The mean square radius and kinetic energy of a donor at the centre of a harmonic dot, for l = 0

One particle moves in the 3D continuum with H = −½∇² + V, where V = −1/r + r²/8. Its lowest state with angular momentum l = 0 is ψ, with energy E₀. Enclose the mean square radius ⟨r²⟩ and the kinetic energy ⟨T⟩, using trial functions that are exp(−κr) times a polynomial of n terms. Bounds are rounded outwards. Widths are taken from the printed bounds; other table entries, intermediate steps and diagnostics use unrounded values.

The bound τ is rounded up, except where it multiplies another number. The table's energies E and the margin after “within” are rounded up too.

As r² is convex in 1/r, it lies above its tangent at r = 5/3, 25/3 − 250/(27r). So V ≥ 25/24 − 233/(108r), and the second l = 0 level is at least β = 25/24 − (233/108)²/8 = 42911/93312 ≈ 0.4598.

Take the radial trial function φ = g = exp(−6r/5). Averages over the density g²r² are [rᵏ] = (k + 2)!/(2×(12/5)ᵏ). Hφ = hg, with h = 1/(5r) − 18/25 + r²/8. So E = [h] = 6/25 − 18/25 + 25/96 = −527/2400 ≈ −0.21958, and [h²] = 72/625 − 216/625 + 324/625 + 1/16 − 3/8 + 3125/18432 = 334177/2304000 ≈ 0.145042, which before rounding leaves the variance σ² ≈ 0.096825. By Temple and Eckart, φ's angle to ψ has tan θ ≤ τ = σ/(β − E) = 0.31117/0.67945 ≈ 0.4580.

A small angle alone does not bound an unbounded A. But expanding ⟨ψ|A|φ⟩ about either state shows that their means differ by at most τ(Δ + Δ_ψ), where Δ and Δ_ψ are the standard deviations of A in φ and ψ. For A = r², φ has ⟨A⟩ = 25/12 ≈ 2.083 and ⟨A²⟩ = 3125/288, so Δ = 2.552. The gap limits ψ's spread: Aψ's excited part has the energy ½⟨A′²⟩, so Δ_ψ² ≤ ⟨A′²⟩/(2(β − E)) = 2.944⟨r²⟩. The unknown X = ⟨r²⟩ then obeys X ≤ 3.252 + 0.7857√X, so X ≤ 5.011. From below, A ≥ 0 is enough (Weinhold): ⟨A⟩ ≥ ⟨ψ|A|φ⟩²/2.083 ≥ (2.083 − 0.4580×2.552)²/(2.083(1 + τ²)) ≈ 0.3320.

Take A = T. For l = 0, the kinetic energy T obeys T/2 − 1/r ≥ −1, so T ≤ 2(H + 1). The error δ = φ − ψ cos θ has ‖δ‖² ≤ τ²/(1 + τ²) = 0.1734 and, by Temple, ⟨δ|H − E₀|δ⟩ = E − E₀ ≤ σ²/(β − E) = 0.143. So ⟨δ|T|δ⟩ ≤ 2(0.143 + 0.173×0.7804) ≈ 0.56. In φ, ⟨A⟩ = 18/25 = 0.72, and since √⟨A⟩ is a norm, cos θ √⟨A⟩ in ψ is within 0.746 of 0.8485. That gives [0.01, 3.08].

Each row takes the round κ with the least τ, in a range set by a numerical estimate of ⟨r⟩, with round coefficients up to n = 2 and Ritz vectors beyond, all evaluated in exact rationals. The times leave out the search:
n | κ | ms | E | σ | τ | ⟨r²⟩ in φ | in ψ | ⟨T⟩ in φ | in ψ
1 | 6/5 | 0.3 | −0.219583 | 0.311 | 0.458 | 2.083 | [0.33, 5.02] | 0.7200 | [0.01, 3.08]
2 | 7/4 | 0.5 | −0.251419 | 0.184 | 0.260 | 1.672 | [0.79, 2.90] | 0.7868 | [0.20, 1.87]
3 | 4/3 | 1 | −0.254867 | 0.0906 | 0.127 | 1.572 | [1.15, 2.10] | 0.8216 | [0.47, 1.28]
4 | 7/4 | 2 | −0.256560 | 0.0323 | 0.0452 | 1.531 | [1.39, 1.70] | 0.8267 | [0.692, 0.975]
6 | 5/2 | 3 | −0.256800 | 0.00530 | 0.00740 | 1.523 | [1.499, 1.550] | 0.8276 | [0.804, 0.851]
8 | 5/2 | 4 | −0.256805 | 0.00107 | 0.00150 | 1.522 | [1.517, 1.528] | 0.8277 | [0.8230, 0.8324]
12 | 3 | 6 | −0.256805 | 0.000126 | 0.000176 | 1.5223 | [1.5217, 1.5230] | 0.8277 | [0.8271, 0.8283]

The last intervals are 0.085% and 0.14% of their middles wide. Finite differences (uncertified) give ⟨r²⟩ = 1.522 and ⟨T⟩ = 0.8277, and the rest of the spectrum from 1.03, so β keeps 56% of the gap. The worked φ's true tan θ is 0.15, against 0.46. For ⟨r²⟩, the true Δ_ψ is 1.53, against the last row's bound of 2.07.